BeB⁸⁺ at a bond length of 0.5, 3dσ state: a lower bound for an excited state, by cutting at its nodes

An electron moves around two fixed nuclei on the z axis: A, of charge 5, at z = −0.25, and B, of charge 4, at z = 0.25. The boron nucleus is A, not B. The electron's distances are a from A and b from B. In atomic units, without the constant Coulomb energy between A and B,
  H = −∇²/2 + V, with V = −5/a − 4/b.
Use the prolate spheroidal coordinates λ = 2(a + b) and μ = 2(a − b), and let p = λ² − μ², so that λ ≥ 1, −1 ≤ μ ≤ 1 and V = 4μ/p − 36λ/p. The eigenfunctions with angular momentum 0 about the axis can be taken to be a function of λ times a function of μ. E is the energy of the one with no nodes in λ and two nodes in μ, named here by its united-atom limit. Numerically, E ≈ −4.85767 (computed). The task is to prove E ≥ −4.86 without a basis set.

On functions of λ and μ, 0.125p(H + 4.86) acts as the sum of
  L = −(λ² − 1)∂²/∂λ² − 2λ∂/∂λ + 0.6075λ² − 4.5λ and
  M = −(1 − μ²)∂²/∂μ² + 2μ∂/∂μ + 0.5μ − 0.6075μ².
Let F be L's eigenvalue with no nodes, and G be M's with two nodes. If −4.86 is replaced by a higher energy, F + G falls, because p > 0, and it vanishes at E. So the claim is that F + G ≥ 0. Numerically F ≈ −5.68793 and G ≈ 5.69088, so the two lower bounds can afford to lose 0.00295 between them.

To bound an eigenvalue with n nodes, cut the range at any n points. Vanishing there is n conditions, so by the min–max principle the eigenvalue is at least the lowest of the pieces' own lowest eigenvalues, for functions that vanish at the cuts. Nothing is lost if the cuts are at the true nodes. By Barta's inequality, a piece's lowest eigenvalue is at least the infimum of w = Lφ/φ, or Mφ/φ, for any smooth φ that is positive inside it. Take φ to be exp(−S) times a factor that vanishes at the cuts, with separate coefficients in S on each piece. Each round works on one variable, and first tries moving its cuts, if any are free to move. If there are none, or that wins back too little of the loss, it adds a term instead. The terms to try are drawn at random from a short list, with some constants sized from the computed mean of λ. They are judged by the total over the pieces, since moving the cuts can share out a gain. Optimized values are only computed. The losses come from the printed numbers, as does the final percentage, which is rounded up.

λ needs no cut.
On λ ≥ 1, with φ = exp(−αλ),
  w = −α²(λ² − 1) + (2α − 4.5)λ + 0.6075λ².
The best choice is α ≈ 0.288, for which inf w ≈ −7.26.

First cut μ at the nodes of the united atom's spherical harmonic, μ = −0.58 and 0.58. With only μ in S, some piece has no bound (computed), so include μ² too.
On −1 ≤ μ ≤ −0.58, with φ = (−0.58 − μ) exp(−αμ − βμ²),
  w = 2β(1 − μ²) + (0.5 − 2α)μ − (4β + 0.6075)μ² − 2α(1 − μ²)/(−0.58 − μ) − 2μ/(−0.58 − μ) − 4βμ(1 − μ²)/(−0.58 − μ) − (1 − μ²)(α + 2βμ)².
The best choice is α ≈ 1.00 and β ≈ 0.144, for which inf w ≈ 5.08.
On −0.58 ≤ μ ≤ 0.58, with φ = (0.58 + μ)(0.58 − μ) exp(−αμ − βμ²),
  w = 2β(1 − μ²) + (0.5 − 2α)μ − (4β + 0.6075)μ² − (6μ² − 2)/((0.58 + μ)(0.58 − μ)) − 4αμ(1 − μ²)/((0.58 + μ)(0.58 − μ)) − 8βμ²(1 − μ²)/((0.58 + μ)(0.58 − μ)) − (1 − μ²)(α + 2βμ)².
The best choice is α ≈ 0.029 and β ≈ −0.036, for which inf w ≈ 5.87.
On 0.58 ≤ μ ≤ 1, with φ = (μ − 0.58) exp(−αμ − βμ²),
  w = 2β(1 − μ²) + (0.5 − 2α)μ − (4β + 0.6075)μ² + 2α(1 − μ²)/(μ − 0.58) + 2μ/(μ − 0.58) + 4βμ(1 − μ²)/(μ − 0.58) − (1 − μ²)(α + 2βμ)².
The best choice is α ≈ −1.04 and β ≈ 0.189, for which inf w ≈ 5.98.

Round 1. The bounds lose 1.6 on F and 0.61 on G, so work on F. The best S is about 0.3λ, for which w is −3.6, −5.5, −7.2, 0.3 and 64.0 at λ = 1.1, 1.9, 3.6, 7.6 and 15.5. Try another term in S:
  term | inf w
  1/(1 + λ) | −5.837
  λ³ | not tried, as it would send w to −∞ for large λ
  ln(λ) | −5.723
  λ² | not tried, as it would send w to −∞ for large λ
Keep ln(λ), so that S = αλ + β ln(λ).

Round 2. The bounds lose 0.035 on F and 0.61 on G, so work on G. The lowest piece is −1 ≤ μ ≤ −0.58. A piece's level rises as it shrinks, so adjust the cuts numerically, towards equal bounds. Rounded, the new cuts are at μ = −0.6143 and 0.5608, and inf w on the pieces is 5.6839, 5.6842 and 5.6841.

Round 3. The bounds lose 0.035 on F and 0.0070 on G, so work on F. The best S is about 0.7441λ − 1.655 ln(λ), for which w is −5.722, −5.685, −5.719, −5.208 and 0.428 at λ = 1.1, 1.9, 3.6, 7.6 and 15.5. Try another term in S:
  term | inf w
  ln(5 + λ) | −5.6993
  λ² | not tried, as it would send w to −∞ for large λ
  1/λ | −5.6974
  λ³ | not tried, as it would send w to −∞ for large λ
Keep 1/λ, so that S = αλ + β ln(λ) + γ/λ.

Round 4. The bounds lose 0.0095 on F and 0.0070 on G, so work on F. The best S is about 0.76777λ − 1.779 ln(λ) − 0.176/λ, for which w is −5.6147, −5.6973, −5.6940, −5.6016 and −4.0296 at λ = 1.1, 1.9, 3.6, 7.6 and 15.5. Try another term in S:
  term | inf w
  1/(5 + λ) | −5.68870
  ln(1 + λ) | −5.68894
  λ³ | not tried, as it would send w to −∞ for large λ
  ln(5 + λ) | −5.69334
Keep 1/(5 + λ), so that S = αλ + β ln(λ) + γ/λ + δ/(5 + λ).

Round 5. The bounds lose 0.00077 on F and 0.0070 on G, so work on G. An attempt to move the cuts gains little. The piece whose bound is furthest below its own computed level is 0.5608 ≤ μ ≤ 1, where the best S is about −0.95893μ + 0.17μ², for which w is 8.5719, 5.7921, 5.6854, 5.6904 and 5.6910 at μ = 0.58, 0.68, 0.78, 0.88 and 0.96. Try another term in S:
  term | inf w on each piece
  1/(2 + μ) | 5.6915, 5.6851, 5.6951
  μ³ | 5.6925, 5.6855, 5.6945
  ln(1 + μ²) | 5.6930, 5.6849, 5.6952
  μ⁶ | 5.6915, 5.6849, 5.6932
Keep ln(1 + μ²), which has the highest total, so that S = αμ + βμ² + γ ln(1 + μ²).

Round 6. The bounds lose 0.00077 on F and 0.0060 on G, so work on G. The lowest piece is −0.6143 ≤ μ ≤ 0.5608. A piece's level rises as it shrinks, so adjust the cuts numerically, towards equal bounds. Rounded, the new cuts are at μ = −0.61417 and 0.56048, and inf w on the pieces is 5.69049, 5.69046 and 5.69040.

The bounds are now about −5.68870 and 5.69040, whose sum is safely positive. So it is enough to prove F ≥ −5.6895 and G ≥ 5.6895. On each piece, try subsets of the terms, and keep the fewest that leave room for rounding. Round their coefficients one at a time, optimizing the rest again. With these rounded coefficients, each piece's inequality is one for a polynomial on an interval, and is proved by Bernstein subdivision:
  λ ≥ 1: φ = exp(−S) with S = 0.7622λ − 1.45 ln(λ) + 0.06/λ + 5/(5 + λ) gives w ≥ −5.6895
  −1 ≤ μ ≤ −0.61417: φ = (−0.61417 − μ) exp(−S) with S = 1.609μ + 0.166μ² + 0.47 ln(1 + μ²) gives w ≥ 5.6895
  −0.61417 ≤ μ ≤ 0.56048: φ = (0.56048 − μ)(0.61417 + μ) exp(−S) with S = 0.0827μ − 0.0434μ² gives w ≥ 5.6895
  0.56048 ≤ μ ≤ 1: φ = (μ − 0.56048) exp(−S) with S = −1.3435μ + 0.15μ² + 0.42 ln(1 + μ²) gives w ≥ 5.6895
Hence F + G ≥ 0, and E ≥ −4.86, which is within 0.048% of the computed E.